Error bounds on the dipole moment μ_z of umbelliferone

Umbelliferone, C₉H₆O₃, has the SMILES O=c1ccc2ccc(O)cc2o1, whose order numbers its heavy atoms. It is held planar, with these (y, z) in Å: O1 (1.40, −3.69), C2 (0.70, −2.70), C3 (−0.76, −2.68), C4 (−1.45, −1.51), C5 (−0.76, −0.25), C6 (−1.40, 1.01), C7 (−0.67, 2.18), C8 (0.74, 2.13), O9 (1.40, 3.31), C10 (1.40, 0.90), C11 (0.65, −0.28), O12 (1.33, −1.45), H on O9 (2.36, 3.15). The other hydrogens lie on the outer bisectors, with C–H = 1.09 Å. Ĥ is the Coulomb Hamiltonian of 8 of its 14 valence π electrons (76 electrons in all are frozen) in 8 orbitals: π₄² π₅² π₆² π₇² of Hartree–Fock (RHF) in 6-31G, and the lowest 4 of the 5 virtual π combinations closest to the STO-3G space. Its rounded integrals define a finite-basis problem, not the continuum one. Energies are in mEh, with totals counted from E(RHF) = −568.656 Eh. The Fock levels are π₄ −501 (25% on O12), π₅ −425 (23% on C4), π₆ −360 (35% on C10), π₇ −316 (22% on C5), π₈ 120 (25% on C4), π₉ 195 (32% on C11), π₁₀ 224 (18% on C2) and π₁₁ 335 (23% on C3). Percentages are uncertified weights of orbitals on atoms and, below, of vectors in excitations i → a of the RHF determinant (only the largest are listed).

ψ is the lowest of 1764 ¹A′ states (in Cs), and A is the dipole moment μ_z, Σqz over all charges q, about the centre of nuclear charge (in D). Operators are projected on these states. Enclose ⟨A⟩ in ψ from the means E, a and standard deviations σ, Δ of Ĥ, A in trial states φ: the normalized Møller–Plesset wavefunctions through a given order. A sharp floor under the second level may be used. Bounds are rounded outwards. Widths are taken from the printed bounds; other table entries, intermediate steps and diagnostics use unrounded values.

As an exception, ratios quoted in the text come from the printed numbers. Bounds on sin θ and the margin after ± are rounded up, and the worst-case cos θ down.

The one-electron matrix of A has the rounded eigenvalues −11.3, −9.6, −4.3, −3.1, 4.9, 5.2, 10.9, 13.7, and the frozen electrons add 2.1. Filling the unrounded ones from either end with 4 pairs gives A₋ = −55 ≤ A ≤ A₊ = 72. Shell by shell, RHF gives 2.078 (frozen electrons) + 2×4.052 (π₄) + 2×1.232 (π₅) − 2×4.846 (π₆) + 2×0.271 (π₇) ≈ 3.50. The determinant's Δ² = 2×5.14² (π₇ → π₈) + 2×3.56² (π₆ → π₉) + 2×1.42² (π₅ → π₁₀) + 2×1.42² (π₇ → π₉) + 2×1.25² (π₆ → π₈) + 2×1.10² (π₄ → π₁₁) + … ≈ 9.94², and its σ² = 214² is 6.4% π₆² → π₉², 5.4% π₆ π₇ → π₉ π₁₀ and 5.3% π₅ π₇ → π₈ π₁₀. The second ¹A′ level (58% π₇ → π₈), rounded down, is β = 198. A verified Cholesky factorization of Ĥ − β plus a rank-one term proves that only ψ lies below it (this step needs the whole matrix, and is not timed below).

Write ψ = φ cos θ + χ sin θ, with χ ⊥ φ. Any admixture of levels above β adds to the spread of φ's energy, so (Temple, Eckart) tan θ ≤ σ/(β − E), which for order 1 is 84.00/(198 + 49.7): at worst, sin θ = 0.322 and cos θ = 0.9467. If B ⪰ 0 has mean b in φ, Cauchy–Schwarz gives ⟨B⟩ ≥ ⟨ψ|B|φ⟩²/b ≥ (b cos θ − Δ sin θ)²/b for a positive bracket (Weinhold). Here a = 3.5 and Δ = 9.131. For B = A + 55 the bracket is 58.5×0.9467 − 9.131×0.322 = 52.4, so ⟨A⟩ ≥ −55 + 52.4²/58.5 ≈ −8. For B = 72 − A the bracket is 68.5×0.9467 − 9.131×0.322 = 61.9, so ⟨A⟩ ≤ 72 − 61.9²/68.5 ≈ 20. Without Δ, the bound a ± (A₊ − A₋) sin θ = 3.5 ± 40.8 is 3.4 times as wide.

The same steps for each trial state, with the milliseconds taken to find it, give:
φ | dimension | ms | E | σ | a | Δ | sin θ ≤ | lower | upper
RHF | 1 | <0.1 | 0.0 | 214 | 3.5 | 9.94 | 0.734 | −37 | 50
order 1 | 153 | 2 | −49.7 | 84.0 | 3.5 | 9.13 | 0.322 | −8 | 16
order 2 | 1195 | 3 | −57.4 | 41.7 | 3.4 | 8.87 | 0.162 | −1.0 | 8.0
order 3 | 1747 | 4 | −59.3 | 21.9 | 3.3 | 8.75 | 0.0848 | 1.3 | 5.3
order 4 | 1764 | 5 | −59.8 | 11.6 | 3.2 | 8.69 | 0.0452 | 2.3 | 4.2
order 6 | 1764 | 7 | −59.9 | 3.24 | 3.15 | 8.64 | 0.0126 | 2.92 | 3.38
order 8 | 1764 | 10 | −59.9 | 0.840 | 3.14 | 8.64 | 0.00326 | 3.08 | 3.20

The RHF value, 3.496, is first excluded by order 6, and order 8 proves that correlation in this space lowers ⟨A⟩ by 0.29 to 0.42 D. ⟨A⟩ is positive, as order 3 is the first to prove. The width at order 8 is 34% of 0.358, the distance from RHF's 3.496 to the uncertified true 3.138.

Diagonalization (uncertified) gives E₀ = −59.93 and ⟨A⟩ = 3.138, and locates the slack. For some of the trial states, the table compares the bound on sin θ that an exact E₀ would allow with the true value, and then shows what the error χ is made of and how much it changes ⟨A⟩:
φ | E − E₀ | Eckart's √((E − E₀)/(β − E₀)) | true sin θ | χ | unsigned cosine of χ and (A − a)φ | linear term, sin 2θ ⟨χ, Aφ⟩ | ⟨A⟩ − a
order 1 | 10 | 0.20 | 0.13 | 72% doubles | 0.15 | −0.36 | −0.35
order 2 | 2.5 | 0.100 | 0.068 | 59% doubles | 0.21 | −0.25 | −0.24
order 3 | 0.67 | 0.051 | 0.035 | 51% doubles | 0.23 | −0.14 | −0.14
order 4 | 0.18 | 0.027 | 0.018 | 47% doubles | 0.23 | −0.072 | −0.071
order 6 | 0.012 | 0.0069 | 0.0043 | 42% doubles | 0.18 | −0.014 | −0.014

At order 2, the bound on sin θ is 2.4 times the truth: it allows for an error only 258 above E₀, while the root-mean-square excitation is 617. For order 2, (A − a)φ is 92% singles and χ mainly doubles, and taking the two as parallel overstates the linear term 4.8-fold.

With order 8's sin θ ≤ 0.00326, other observables are bounded too:
observable | range | RHF | a | Δ | lower | upper
quadrupole moment Θ_xx, ½Σq(3x² − r²) over all charges q, about the centre of nuclear charge (in ea₀²) | [−30.4, 34.5] | 0.38 | 0.32 | 8.84 | 0.26 | 0.38
occupation of π₈, the number of electrons in that orbital | [0, 2] | 0 | 0.0616 | 0.299 | 0.0596 | 0.0636